The scattering length of the finite-range potential (1 − r)²(2 + r) in the s wave, bounded by its Born series

In the continuum in three dimensions, H = −∇² + g v(r) (ħ = 1, mass ½), with v(r) = (1 − r)²(2 + r) for r < 1 and v = 0 beyond. At zero energy and ℓ = 0 the radial function R approaches 1 − a/r. How tightly do N Born terms confine a at g = −3.9 and g = 40, and what changes with ℓ = 1?

Bounds are rounded outwards (lower ones down, upper ones up), as is the limit on the eigenvalues x, but coefficients in formulas go to the nearest. Percentages, except shares of μ, come from the printed numbers.

Expand R = Σ(−g)ⁿfₙ from the free solution f₀ = 1. Later orders are bounded and solve −fₙ₊₁″ − 2fₙ₊₁′/r = v fₙ with fₙ₊₁′(1) = −fₙ₊₁(1). Then a = m₀g − m₁g² + m₂g³ − …, with mₙ = fₙ₊₁(1).

v f₀ = 2 − 3r + r³
f₁ = 1/5 − r²/3 + r³/4 − r⁵/30
m₀ = 1/12 ≈ 0.08333333
v f₁ = 2/5 − 3r/5 − 2r²/3 + 17r³/10 − 3r⁴/4 − 2r⁵/5 + 7r⁶/20 − r⁸/30
f₂ = 177/5600 − r²/15 + r³/20 + r⁴/30 − 17r⁵/300 + r⁶/56 + r⁷/140 − 7r⁸/1440 + r¹⁰/3300
m₁ = 167/13860 ≈ 0.01204906
v f₂ = 177/2800 − 531r/5600 − 2r²/15 + 1857r³/5600 − r⁴/12 − 7r⁵/25 + 179r⁶/700 − r⁷/168 − 2213r⁸/25200 + 109r⁹/3360 + 179r¹⁰/23100 − 457r¹¹/79200 + r¹³/3300
f₃ = 518009/108108000 − 59r²/5600 + 177r³/22400 + r⁴/150 − 619r⁵/56000 + r⁶/504 + r⁷/200 − 179r⁸/50400 + r⁹/15120 + 2213r¹⁰/2772000 − 109r¹¹/443520 − 179r¹²/3603600 + 457r¹³/14414400 − r¹⁵/792000
m₂ = 4331/2402400 ≈ 0.001802781
m₃ ≈ 0.0002708598, m₄ ≈ 0.00004071917, m₅ ≈ 6.121954×10⁻⁶, m₆ ≈ 9.204214×10⁻⁷

These are moments of a positive measure μ on the eigenvalues x of the Birman–Schwinger kernel K = √v (−∇²)⁻¹ √v, and a = ∫ g dμ/(1 + gx). Here Tr K = 1/5 = 0.2, which exceeds each x, so 0 < x < 1/5. For g > −5, Jensen's inequality for dμ shows that (g/12)/(1 + 167g/1155) is below a for repulsion and above it for attraction. For x dμ it gives a ≤ g/12 − (167g²/13860)/(1 + 12993g/86840). For (1 − 5x)dμ, whose mean is (m₁ − 5m₂)/(m₀ − 5m₁) = 875/6656, it gives a ≥ 0.0673713g/(1 + 875g/6656) + 0.0159621g/(1 + g/5). With m₀m₂ − m₁² ≈ 5.0518×10⁻⁶, m₀m₃ − m₁m₂ ≈ 8.4983×10⁻⁷ and m₁m₃ − m₂² ≈ 1.3588×10⁻⁸, the two-point Gauss rule sharpens the first formula to (g/12 + 0.00196953g²)/(1 + 0.168223g + 0.00268981g²). Decimals are shown rounded, while these formulas, the Born sums and the bounds use unrounded ones. The tables use such rules for N moments, fixing nodes at the ends of the range as needed (Radau, Lobatto), and gaps are relative to a as found by direct integration.

At g = −3.9 the sector has no bound state, since 3.9 < 5:
N | Born sum | lower | upper | gap
1 | −0.3250 | −1.478 | −0.325 | 150%
2 | −0.5083 | −1.159 | −0.745 | 54%
3 | −0.6152 | −0.823 | −0.7650 | 7.6%
4 | −0.6779 | −0.7718 | −0.766661 | 0.67%
5 | −0.7146 | −0.766757 | −0.76668282 | 0.0097%
Direct integration (uncertified) gives −0.76668339, so the four-term sum misses by 12% and the Gauss rule by 0.0029%.

At g = 40 the series diverges, its radius being below m₀/m₁ ≈ 6.916:
N | Born sum | lower | upper | gap
1 | 3.333 | 0.370 | 3.34 | 549%
2 | −15.95 | 0.491 | 1.192 | 130%
3 | 99.43 | 0.501 | 0.574 | 13%
4 | −594.0 | 0.5389 | 0.567 | 5.2%
5 | 3576 | 0.5391 | 0.54118 | 0.38%
6 | −21500 | 0.540732 | 0.54112 | 0.072%
7 | 129300 | 0.540735 | 0.5407576 | 0.0042%
Direct integration (uncertified) gives 0.5407549, so the upper bound has 93% of the slack at N = 4. The hard sphere's a ≤ 1 beats the upper bound up to N = 2.

With ℓ = 1, R approaches r − a/r², R/r = Σ(−g)ⁿfₙ, f₀ = 1 and −fₙ₊₁″ − 4fₙ₊₁′/r = v fₙ with fₙ₊₁′(1) = −3fₙ₊₁(1):
v f₀ = 2 − 3r + r³
f₁ = 1/15 − r²/5 + r³/6 − r⁵/40
m₀ = 1/120 ≈ 0.008333333
v f₁ = 2/15 − r/5 − 2r²/5 + r³ − r⁴/2 − r⁵/4 + 29r⁶/120 − r⁸/40
f₂ = 97/33600 − r²/75 + r³/90 + r⁴/70 − r⁵/40 + r⁶/108 + r⁷/280 − 29r⁸/10560 + r¹⁰/5200
m₁ = 307/1351350 ≈ 0.0002271802
m₂ = 75379/10378368000, m₃ ≈ 2.416296×10⁻⁷
Now Tr K = 1/15 ≈ 0.066667 and Tr K² = 67/50400 ≈ 0.0013294, so 0 < x < 1/27. For g > −27, 0.00355607g/(1 + 0.0141293g) + 0.00477726g/(1 + g/27) ≤ a ≤ g/120 − (307g²/1351350)/(1 + 75379g/2357760). At g = −3.9 that is −0.0364544 ≤ a ≤ −0.0364476, around the integrated −0.036450602, a gap of 0.019% instead of 7.6%. The Gauss rule (g/120 + 0.000112654g²)/(1 + 0.0407801g + 0.000240162g²) gives a ≤ −0.036450570. Numerically, the largest x is 1/29.54 instead of 1/6.651, and its share of μ 74% instead of 96%.